A lower bound worked in full for xenon tetrafluoride (XeF₄) with Xe–F1 at 2.3 Å, (4e, 4o)

The model geometry is planar D4h, with these bond lengths in Å: each Xe–F 1.92. From there Xe–F1 is set to 2.3 Å, the pieces moving rigidly. H is the Coulomb Hamiltonian of 4 electrons in the 4 natural orbitals of a ¹A₁ CASSCF/def2-SVP (core potential on Xe) solution, with 29 inner orbitals (13 a₁, 2 a₂, 6 b₁, 8 b₂) kept full.

Orbitals (C2v labels; main atomic weights):
1 (a₁): σ*(Xe–F3, Xe–F4); F3/F4 2p 82%
2 (a₁): mixed; F1 2p 63%, F2 2p 17%
3 (a₁): σ*(Xe–F1, Xe–F2); Xe 5p 47%, F1 2p 28%
4 (b₂): σ*(Xe–F3, Xe–F4); Xe 5p 57%, F3/F4 2p 33%

With E_pq = Σ_σ a†_pσ a_qσ, and leaving out the constant energy of the nuclei and inner orbitals, H = Σ h_pq E_pq + ½ Σ (pq|rs)(E_pq E_rs − δ_qr E_ps). The integrals below, rounded to whole millihartrees (mEh), define this finite model, whose lower bounds say nothing about the continuum. Those not related to them by permutation symmetry are zero.
h₁₁ = −1541, h₂₂ = −1464, h₃₃ = −1194, h₄₄ = −1078, h₁₂ = −50, h₁₃ = 7, h₂₃ = 143
(11|11) = 460, (22|22) = 497, (33|33) = 441, (44|44) = 450, (11|22) = 239, (11|33) = 261, (11|44) = 431, (22|33) = 446, (22|44) = 251, (33|44) = 290
(12|12) = 25, (13|13) = 12, (14|14) = 156, (23|23) = 201, (24|24) = 14, (34|34) = 10
(11|12) = −44, (11|23) = 22, (12|13) = −2, (12|22) = 58, (12|23) = −44, (12|33) = 41, (12|44) = −39, (13|22) = −21, (13|23) = 30, (13|33) = −7, (13|44) = 5, (14|24) = −37, (14|34) = −8, (22|23) = −158, (23|33) = −89, (23|44) = 43, (24|34) = 7

Enclose its lowest singlet energy E by a trial state and a certificate short enough to check.

Energy bounds are rounded outwards (lower ones down, upper ones up), and floors on eigenvalues and the certificate's constant are rounded down. Gaps come from the printed energies.

The determinant Φ with occupations |2200⟩ has E₀ = 2h₁₁ + 2h₂₂ + (11|11) + (22|22) + 4(11|22) − 2(12|12) = −4147. These orthogonal functions have its spin:
E₃₂²Φ/2, with coupling to Φ (23|23) = 201, lies −2h₂₂ + 2h₃₃ − (22|22) + (33|33) − 4(11|22) + 4(11|33) + 2(12|12) − 2(13|13) = 598 above it
E₄₁²Φ/2, with coupling to Φ (14|14) = 156, lies −2h₁₁ + 2h₄₄ − (11|11) + (44|44) − 4(11|22) + 4(22|44) + 2(12|12) − 2(24|24) = 986 above it
E₄₁E₄₂Φ, with squared norm 2 and coupling to Φ 2(14|24) = −74
E₃₁²E₄₂²Φ/4, with coupling to Φ 0
On Φ and these, H − E₀ has the lower triangle [0; 201, 598; 156, 0, 986; −74, 0, 66, 1788; 0, 156, 201, −60, 1634]. The coefficients 1, −0.3, −0.16, 0.04, 0.05 give E ≤ −4147 − 99.4134/1.1213 ≤ −4235.65. Full CI, which is numerically exact, gives E ≤ −4236.998, so the correlation energy E₀ − E is 89.998 mEh.

On 4 electrons, H is a sum over pairs of K = (h + h′)/3 + v, where h and h′ act on the pair's two electrons and v is their repulsion. A singlet has on average 3 singlet and 3 triplet pairs. Each costs at least K's lowest eigenvalue for its spin (the D condition). The normalized pair 11 has 2×(−1541)/3 + 460 = −567.3, and 12 has (−1541 − 1464)/3 + 239 ± 25. Here are K's blocks, as rounded lower triangles, each with a floor on its eigenvalues that was proved by exact elimination.
Singlet 11, 12, 13, 22, 23, 33, 44: [−567.3; −85.8, −737.7; 3.3, 67.7, −638.7; 25.0, 58.5, −62.2, −479.0; −2.8, −62.7, 54.3, −156.0, −239.0; 12.0, 42.4, −6.6, 201.0, −58.5, −355.0; 156.0, −52.3, −11.3, 14.0, 9.9, 10.0, −268.7] ≥ −822.2
Singlet 14, 24, 34: [−286.0; −92.7, −582.3; −0.7, 97.7, −457.3] ≥ −654.1
Triplet 12, 13, 23: [−787.7; 71.7, −662.7; −25.3, −5.7, −641.0] ≥ −822.7
Triplet 14, 24, 34: [−598.0; −18.7, −610.3; 15.3, 83.7, −477.3] ≥ −659.7
So E ≥ −3×822.2 − 3×822.7 = −4934.7, a gap of 775% of the correlation energy.

Holes give the Q condition. The full shell has the Fock elements F₁₁ = −1541 + 460 + 2×239 − 25 + 2×261 − 12 + 2×431 − 156 = 588, F₂₂ = −1464 + 497 + 2×239 − 25 + 2×446 − 201 + 2×251 − 14 = 665, F₃₃ = −1194 + 441 + 2×261 − 12 + 2×446 − 201 + 2×290 − 10 = 1018, F₄₄ = −1078 + 450 + 2×431 − 156 + 2×251 − 14 + 2×290 − 10 = 1136, F₁₂ = −25, F₁₃ = 20 and F₂₃ = 21, and the energy tr(h + F) = −1870. Its 4 holes have −F for h and the same repulsion, and form 3 singlet and 3 triplet pairs.
Singlet 11, 12, 13, 22, 23, 33, 44: [68.0; −50.4, −153.7; −9.4, 13.0, −262.3; 25.0, 93.8, −62.2, 53.7; −2.8, −71.7, 79.3, −233.3, 86.0; 12.0, 42.4, −19.3, 201.0, −135.8, −237.7; 156.0, −52.3, −11.3, 14.0, 9.9, 10.0, −307.3] ≥ −370.7
Singlet 14, 24, 34: [12.3; −67.7, −335.3; −9.7, 43.0, −418.0] ≥ −437.1
Triplet 12, 13, 23: [−203.7; 17.0, −286.3; −16.3, 19.3, −316.0] ≥ −329.5
Triplet 14, 24, 34: [−299.7; 6.3, −363.3; 6.3, 29.0, −438.0] ≥ −448.1
So E ≥ −1870 − 3×437.1 − 3×448.1 = −4525.6, a gap of 321%.

Subtracting squares first does better. Let γ_pq = ⟨E_pq⟩ and Γ_pq,rs = Σ_στ ⟨a†_pσ a†_qτ a_sτ a_rσ⟩ = Γ_qp,sr = Γ_rs,pq in a real state, so that ⟨H⟩ = Σ h_pq γ_pq + ½ Σ (pr|qs) Γ_pq,rs. ‖B‖² is ⟨B†B⟩ summed over any spin components, P†_pq = a†_p↑a†_q↓ + a†_q↑a†_p↓ (one term if p = q), and σ_pq = a†_p σ a_q with Pauli's matrices.
s₁ = ‖P†₂₂ − 0.34P†₂₃ + 0.31P†₃₃ + 0.26P†₁₂‖² = 1.4625 − 0.0676γ₁₁ − 1.1832γ₂₂ − 0.2117γ₃₃ − 0.52γ₁₂ + 0.1768γ₁₃ + 0.8908γ₂₃ + 0.0676Γ₁₂,₁₂ + 0.0676Γ₁₂,₂₁ + 0.5Γ₂₂,₂₂ + 0.1156Γ₂₃,₂₃ + 0.1156Γ₂₃,₃₂ + 0.04805Γ₃₃,₃₃ + 0.52Γ₁₂,₂₂ − 0.1768Γ₁₂,₂₃ − 0.1768Γ₁₂,₃₂ + 0.1612Γ₁₂,₃₃ − 0.68Γ₂₂,₂₃ + 0.31Γ₂₂,₃₃ − 0.2108Γ₂₃,₃₃
s₂ = ‖P†₂₂ − 0.48P†₂₃ − 0.35P†₁₃ + 0.3P†₃₃‖² = 1.7958 − 0.1225γ₁₁ − 1.2304γ₂₂ − 0.4429γ₃₃ − 0.336γ₁₂ + 0.21γ₁₃ + 1.248γ₂₃ + 0.1225Γ₁₃,₁₃ + 0.1225Γ₁₃,₃₁ + 0.5Γ₂₂,₂₂ + 0.2304Γ₂₃,₂₃ + 0.2304Γ₂₃,₃₂ + 0.045Γ₃₃,₃₃ − 0.7Γ₁₃,₂₂ + 0.336Γ₁₃,₂₃ + 0.336Γ₁₃,₃₂ − 0.21Γ₁₃,₃₃ − 0.96Γ₂₂,₂₃ + 0.3Γ₂₂,₃₃ − 0.288Γ₂₃,₃₃
s₃ = ‖P†₁₄ − 0.16P†₂₄‖² = 2.0512 − γ₁₁ − 0.0256γ₂₂ − 1.0256γ₄₄ + 0.32γ₁₂ + Γ₁₄,₁₄ + Γ₁₄,₄₁ + 0.0256Γ₂₄,₂₄ + 0.0256Γ₂₄,₄₂ − 0.32Γ₁₄,₂₄ − 0.32Γ₁₄,₄₂
s₄ = ‖P†₁₁ + 0.18P†₄₄ − 0.12P†₁₂‖² = 1.0612 − 1.0144γ₁₁ − 0.0144γ₂₂ − 0.0324γ₄₄ + 0.24γ₁₂ + 0.5Γ₁₁,₁₁ + 0.0144Γ₁₂,₁₂ + 0.0144Γ₁₂,₂₁ + 0.0162Γ₄₄,₄₄ − 0.24Γ₁₁,₁₂ + 0.18Γ₁₁,₄₄ − 0.0432Γ₁₂,₄₄
s₅ = ‖σ₂₂ + 0.3σ₁₂ + 0.22σ₁₃‖² = 3.27γ₂₂ + 0.1452γ₃₃ + 0.396γ₂₃ − 0.18Γ₁₂,₁₂ − 0.09Γ₁₂,₂₁ − 0.0968Γ₁₃,₁₃ − 0.0484Γ₁₃,₃₁ − 3Γ₂₂,₂₂ − 0.264Γ₁₂,₁₃ − 1.8Γ₁₂,₂₂ − 0.88Γ₁₂,₂₃ − 0.132Γ₁₂,₃₁ − 0.44Γ₁₂,₃₂
s₆ = ‖σ₁₁ + 0.17σ₁₃‖² = 3γ₁₁ + 0.0867γ₃₃ + 1.02γ₁₃ − 3Γ₁₁,₁₁ − 0.0578Γ₁₃,₁₃ − 0.0289Γ₁₃,₃₁ − 1.02Γ₁₁,₁₃
s₇ = ‖P†₂₂ + 0.33P†₁₁ + 0.31P†₃₃‖² = 1.205 − 0.1089γ₁₁ − γ₂₂ − 0.0961γ₃₃ + 0.05445Γ₁₁,₁₁ + 0.5Γ₂₂,₂₂ + 0.04805Γ₃₃,₃₃ + 0.33Γ₁₁,₂₂ + 0.1023Γ₁₁,₃₃ + 0.31Γ₂₂,₃₃
s₈ = ‖σ₄₄‖² = 3γ₄₄ − 3Γ₄₄,₄₄

In ⟨H⟩ − 320s₁ − 116s₂ − 141.3s₃ − 365.5s₄ − 34s₅ − 29.1s₆ − 65s₇ − 63s₈, these coefficients change:
constant: −1.4625×320 − 1.7958×116 − 2.0512×141.3 − 1.0612×365.5 − 1.205×65 ≥ −1432.35
γ₁₁: −1541 + 0.0676×320 + 0.1225×116 + 141.3 + 1.0144×365.5 − 3×29.1 + 0.1089×65 ≈ −1073.32
γ₂₂: −1464 + 1.1832×320 + 1.2304×116 + 0.0256×141.3 + 0.0144×365.5 − 3.27×34 + 65 ≈ −979.95
γ₃₃: −1194 + 0.2117×320 + 0.4429×116 − 0.1452×34 − 0.0867×29.1 + 0.0961×65 ≈ −1076.09
γ₄₄: −1078 + 1.0256×141.3 + 0.0324×365.5 − 3×63 ≈ −1110.24
γ₁₂: −100 + 0.52×320 + 0.336×116 − 0.32×141.3 − 0.24×365.5 = −27.56
γ₁₃: 14 − 0.1768×320 − 0.21×116 − 1.02×29.1 ≈ −96.62
γ₂₃: 286 − 0.8908×320 − 1.248×116 − 0.396×34 ≈ −157.29
Γ₁₁,₁₁: 230 − 0.5×365.5 + 3×29.1 − 0.05445×65 ≈ 131.01
Γ₁₂,₁₂: 239 − 0.0676×320 − 0.0144×365.5 + 0.18×34 ≈ 218.22
Γ₁₂,₂₁: 25 − 0.0676×320 − 0.0144×365.5 + 0.09×34 ≈ 1.16
Γ₁₃,₁₃: 261 − 0.1225×116 + 0.0968×34 + 0.0578×29.1 ≈ 251.76
Γ₁₃,₃₁: 12 − 0.1225×116 + 0.0484×34 + 0.0289×29.1 ≈ 0.28
Γ₁₄,₁₄: 431 − 141.3 = 289.7
Γ₁₄,₄₁: 156 − 141.3 = 14.7
Γ₂₂,₂₂: 248.5 − 0.5×320 − 0.5×116 + 3×34 − 0.5×65 = 100
Γ₂₃,₂₃: 446 − 0.1156×320 − 0.2304×116 ≈ 382.28
Γ₂₃,₃₂: 201 − 0.1156×320 − 0.2304×116 ≈ 137.28
Γ₂₄,₂₄: 251 − 0.0256×141.3 ≈ 247.38
Γ₂₄,₄₂: 14 − 0.0256×141.3 ≈ 10.38
Γ₃₃,₃₃: 220.5 − 0.04805×320 − 0.045×116 − 0.04805×65 ≈ 196.78
Γ₄₄,₄₄: 225 − 0.0162×365.5 + 3×63 ≈ 408.08
Γ₁₁,₁₂: −88 + 0.24×365.5 = −0.28
Γ₁₁,₁₃: 1.02×29.1 ≈ 29.68
Γ₁₁,₂₂: 25 − 0.33×65 = 3.55
Γ₁₁,₃₃: 12 − 0.1023×65 ≈ 5.35
Γ₁₁,₄₄: 156 − 0.18×365.5 = 90.21
Γ₁₂,₁₃: 44 + 0.264×34 ≈ 52.98
Γ₁₂,₂₂: 116 − 0.52×320 + 1.8×34 = 10.8
Γ₁₂,₂₃: −88 + 0.1768×320 + 0.88×34 ≈ −1.5
Γ₁₂,₃₁: −4 + 0.132×34 ≈ 0.49
Γ₁₂,₃₂: −42 + 0.1768×320 + 0.44×34 ≈ 29.54
Γ₁₂,₃₃: 60 − 0.1612×320 ≈ 8.42
Γ₁₂,₄₄: −74 + 0.0432×365.5 ≈ −58.21
Γ₁₃,₂₂: −88 + 0.7×116 = −6.8
Γ₁₃,₂₃: 82 − 0.336×116 ≈ 43.02
Γ₁₃,₃₂: 60 − 0.336×116 ≈ 21.02
Γ₁₃,₃₃: −14 + 0.21×116 = 10.36
Γ₁₄,₂₄: −78 + 0.32×141.3 ≈ −32.78
Γ₁₄,₄₂: −74 + 0.32×141.3 ≈ −28.78
Γ₂₂,₂₃: −316 + 0.68×320 + 0.96×116 = 12.96
Γ₂₂,₃₃: 201 − 0.31×320 − 0.3×116 − 0.31×65 = 46.85
Γ₂₃,₃₃: −178 + 0.2108×320 + 0.288×116 ≈ −77.14
Sharing each, unrounded, among its equal moments gives new integrals, and a new K.
Singlet 11, 12, 13, 22, 23, 33, 44: [−453.52; −6.69, −465.03; −1.78, 0.52, −464.43; 3.55, 1.14, −4.81, −453.30; −2.83, −2.09, 27.43, −27.91, −165.78; 5.35, 5.95, −15.45, 46.85, −91.62, −323.83; 90.21, −41.16, −11.31, 14.00, 9.90, 10.00, 76.00] ≥ −468.93
Singlet 14, 24, 34: [−423.45; −35.38, −438.96; −19.10, 23.79, −428.78] ≥ −468.96
Triplet 12, 13, 23: [−467.36; 0.03, −464.98; 0.58, 6.41, −440.35] ≥ −467.39
Triplet 14, 24, 34: [−452.85; −6.59, −459.73; −3.10, 9.79, −448.78] ≥ −466.84
So E ≥ −1432.35 − 3×468.96 − 3×467.39 = −4241.40, a gap of 4.9%, and with the short trial state −4241.40 ≤ E ≤ −4235.65.

What each square buys, with the weights optimized afresh each time:
square | E ≥ with those up to it | E ≥ with all but it
s₁ | −4477 | −4395.0
s₂ | −4404.4 | −4327.1
s₃ | −4389.2 | −4282.4
s₄ | −4360.7 | −4387.6
s₅ | −4323.6 | −4326.3
s₆ | −4296.1 | −4314.4
s₇ | −4256.6 | −4282.1
s₈ | −4241.0 | −4256.6

A semidefinite program over all squares of aa, a†a† and a†a (DQG) certifies −4237.136 (a gap of 0.15%, in 0.04 s). Adding T1 and T2′, the sums of two squares of cubic operators whose three-electron terms cancel, gives −4236.999 (exact but for rounding).